Counting the bound states of the well (3 + r)e^(−r)

In the continuum in three dimensions, H = −∇² + V(r) (ħ = 1, mass ½), with V(r) = −30(3 + r)e^(−r). For E = 0, −9 and −23, limit the number N(ℓ) of levels below E with angular momentum ℓ, and the total Σ(2ℓ + 1)N(ℓ).

Limits and their constants are rounded outwards to the digits shown (lower ones down, upper ones up), before being turned into whole counts. The tables' limits and the percentages come from the printed numbers.

In t = ln r, N(ℓ) counts the levels of −d²/dt² − q below −λ², where λ = ℓ + ½ and q = r²(E − V). At E = 0, q = 30r²(3 + r)e^(−r), which peaks at r ≈ 2.4. As q ≤ 84.69 ≤ 9.5², only ℓ ≤ 8 can count (Hardy). Each nodal interval needs its own share of ∫q₊^p dt, where q₊ = max(q, 0) (Bargmann for p = 1, otherwise Glaser–Martin–Grosse–Thirring):
∫q₊ dt = 150, times 1/2, gives N ≤ 75.00/λ
∫q₊² dt = 8775, times 3/16, gives N ≤ 1646/λ³
∫q₊⁴ dt = 180119953125/4096 ≈ 4.3975×10⁷, times 945/8192, gives N ≤ 5073000/λ⁷
∫√q₊ dt ≈ 24.097, times 2/π, gives N ≤ 15.35, as V is monotonic (Calogero–Cohn)
Solvable wells in t, with y ∝ r^b, give both limits. Morse's c + A(2y − y²) has ⌈(√A − √(λ² − c))/|b| − ½⌉ levels. Pöschl and Teller's c + Ay/(1 + y)² has ⌈(√(A + b²/4) − 2√(λ² − c))/b − ½⌉ levels. A negative count means none. Interval arithmetic proves:
(a) Aimed at ℓ = 6, y = (r/2.3)^(3/4) allows q ≥ −419.61 + 2000y/(1 + y)², so N ≥ ⌈59.130 − 8√(λ² + 419.61)/3⌉.
(b) Aimed at ℓ = 0, y = r/2.9 allows q ≥ −10.69 + 84(2y − y²), so N ≥ ⌈8.665 − √(λ² + 10.69)⌉.
(c) Aimed at ℓ = 6, y = (r/2.3)^(5/2) allows q ≤ 15.29 + 296y/(1 + y)², so N ≤ ⌈6.400 − 4√(λ² − 15.29)/5⌉ for λ² > 15.29.
(d) Aimed at ℓ = 0, y = (r/2.1)² allows q ≤ 0.01 + 372y/(1 + y)², so N ≤ ⌈9.157 − √(λ² − 0.01)⌉.
The table has the three integral limits that depend on λ, which are to be rounded down, and the lettered ones, which are to be rounded up. Then come the range that all the limits prove, Calogero and Cohn's included, and the true N from a validated node count.
ℓ | p=1 | p=2 | p=4 | (a) | (b) | (c) | (d) | proved | N
0 | 150 | 13200 | 650000000 | 4.48 | 5.35 | none | 8.67 | 6–9 | 7
1 | 50.0 | 488 | 297000 | 4.35 | 5.06 | none | 7.67 | 6–8 | 7
2 | 30.0 | 106 | 8320 | 4.09 | 4.54 | none | 6.66 | 5–7 | 6
3 | 21.5 | 38.4 | 789 | 3.71 | 3.87 | none | 5.66 | 4–6 | 5
4 | 16.7 | 18.1 | 136 | 3.20 | 3.10 | 4.62 | 4.66 | 4–5 | 4
5 | 13.7 | 9.90 | 33.4 | 2.57 | 2.26 | 3.31 | 3.66 | 3–4 | 3
6 | 11.6 | 5.994 | 10.4 | 1.82 | 1.38 | 2.25 | 2.66 | 2–3 | 3
7 | 10.0 | 3.91 | 3.81 | 0.95 | 0.48 | 1.28 | 1.66 | 1–2 | 2
8 | 8.83 | 2.69 | 1.59 | −0.02 | −0.45 | 0.37 | 0.66 | 0–1 | 1
The total, 248, is bracketed by 6 + 18 + 25 + 28 + 36 + 33 + 26 + 15 = 187 and 9 + 24 + 35 + 42 + 45 + 44 + 39 + 30 + 17 = 285. For ℓ ≤ 8, Bargmann alone allows 1313, and all the integrals 601. Numerically, as λ rises from ½, N drops at λ ≈ 1.774, 3.048, 4.252, 5.408, 6.528, 7.619 and 8.687. These have Σλ ≈ 37.316 and Σλ³ ≈ 1645.0, which are 50% and 99.9% of their Lieb–Thirring limits, 75.00 and 1646.

At E = −9, q = 30r²(3 + r)e^(−r) − 9r², which peaks at r ≈ 1.7 and vanishes at 2.99. As q ≤ 48.46 ≤ 7.5², only ℓ ≤ 6 can count. The integrals are about 66.186, 2226.3, 3672080 and 14.083, so N ≤ 33.10/λ, 417.5/λ³, 423600/λ⁷ and 8.97.
(a) Aimed at ℓ = 4, y = (r/1.7)^(5/4) allows q ≥ −8.91 + 57(2y − y²), so N ≥ ⌈5.539 − 4√(λ² + 8.91)/5⌉.
(b) Aimed at ℓ = 0, y = (r/1.8)^(3/2) allows q ≥ −0.58 + 46(2y − y²), so N ≥ ⌈4.021 − 2√(λ² + 0.58)/3⌉.
(c) Aimed at ℓ = 4, y = (r/1.5)³ allows q ≤ 7.93 + 180y/(1 + y)², so N ≤ ⌈4.000 − 2√(λ² − 7.93)/3⌉ for λ² > 7.93.
(d) Aimed at ℓ = 0, y = (r/1.2)^(5/2) allows q ≤ 0.22 + 272y/(1 + y)², so N ≤ ⌈6.116 − 4√(λ² − 0.22)/5⌉.
ℓ | p=1 | p=2 | p=4 | (a) | (b) | (c) | (d) | proved | N
0 | 66.2 | 3340 | 54300000 | 3.11 | 3.41 | none | 5.98 | 4–6 | 4
1 | 22.1 | 124 | 24800 | 2.86 | 2.89 | none | 4.98 | 3–5 | 4
2 | 13.3 | 26.8 | 695 | 2.42 | 2.27 | none | 4.16 | 3–5 | 3
3 | 9.46 | 9.74 | 65.9 | 1.85 | 1.63 | 2.62 | 3.35 | 2–3 | 2
4 | 7.36 | 4.59 | 11.4 | 1.21 | 0.97 | 1.67 | 2.54 | 2 | 2
5 | 6.02 | 2.51 | 2.79 | 0.53 | 0.31 | 0.86 | 1.74 | 1 | 1
6 | 5.10 | 1.53 | 0.87 | −0.19 | −0.35 | 0.10 | 0.93 | 0 | 0
The total, 74, is bracketed by 4 + 9 + 15 + 14 + 18 + 11 = 71 and 6 + 15 + 25 + 21 + 18 + 11 = 96.

At E = −23, q = 30r²(3 + r)e^(−r) − 23r², which peaks at r ≈ 1.1 and vanishes at 1.84. As q ≤ 21.74 ≤ 5.5², only ℓ ≤ 4 can count. The integrals are about 27.279, 406.76, 134040 and 8.8110, so N ≤ 13.64/λ, 76.27/λ³, 15470/λ⁷ and 5.61.
(a) Aimed at ℓ = 3, y = (r/1.1)^(5/4) allows q ≥ −7.86 + 29(2y − y²), so N ≥ ⌈3.808 − 4√(λ² + 7.86)/5⌉.
(b) Aimed at ℓ = 0, y = (r/1.1)^(3/2) allows q ≥ −1.03 + 21(2y − y²), so N ≥ ⌈2.555 − 2√(λ² + 1.03)/3⌉.
(c) Aimed at ℓ = 3, y = (r/1.1)³ allows q ≤ 4.92 + 68y/(1 + y)², so N ≤ ⌈2.294 − 2√(λ² − 4.92)/3⌉ for λ² > 4.92.
(d) Aimed at ℓ = 0, y = (r/0.87)^(5/2) allows q ≤ 0.14 + 108y/(1 + y)², so N ≤ ⌈3.687 − 4√(λ² − 0.14)/5⌉.
ℓ | p=1 | p=2 | p=4 | (a) | (b) | (c) | (d) | proved | N
0 | 27.3 | 611 | 1990000 | 1.52 | 1.80 | none | 3.43 | 2–4 | 3
1 | 9.10 | 22.6 | 906 | 1.26 | 1.34 | none | 2.53 | 2–3 | 2
2 | 5.46 | 4.89 | 25.4 | 0.80 | 0.75 | 1.53 | 1.71 | 1–2 | 1
3 | 3.90 | 1.78 | 2.41 | 0.22 | 0.12 | 0.49 | 0.91 | 1 | 1
4 | 3.04 | 0.84 | 0.42 | −0.44 | −0.53 | −0.31 | 0.10 | 0 | 0
The total, 21, is bracketed by 2 + 6 + 5 + 7 = 20 and 4 + 9 + 10 + 7 = 30.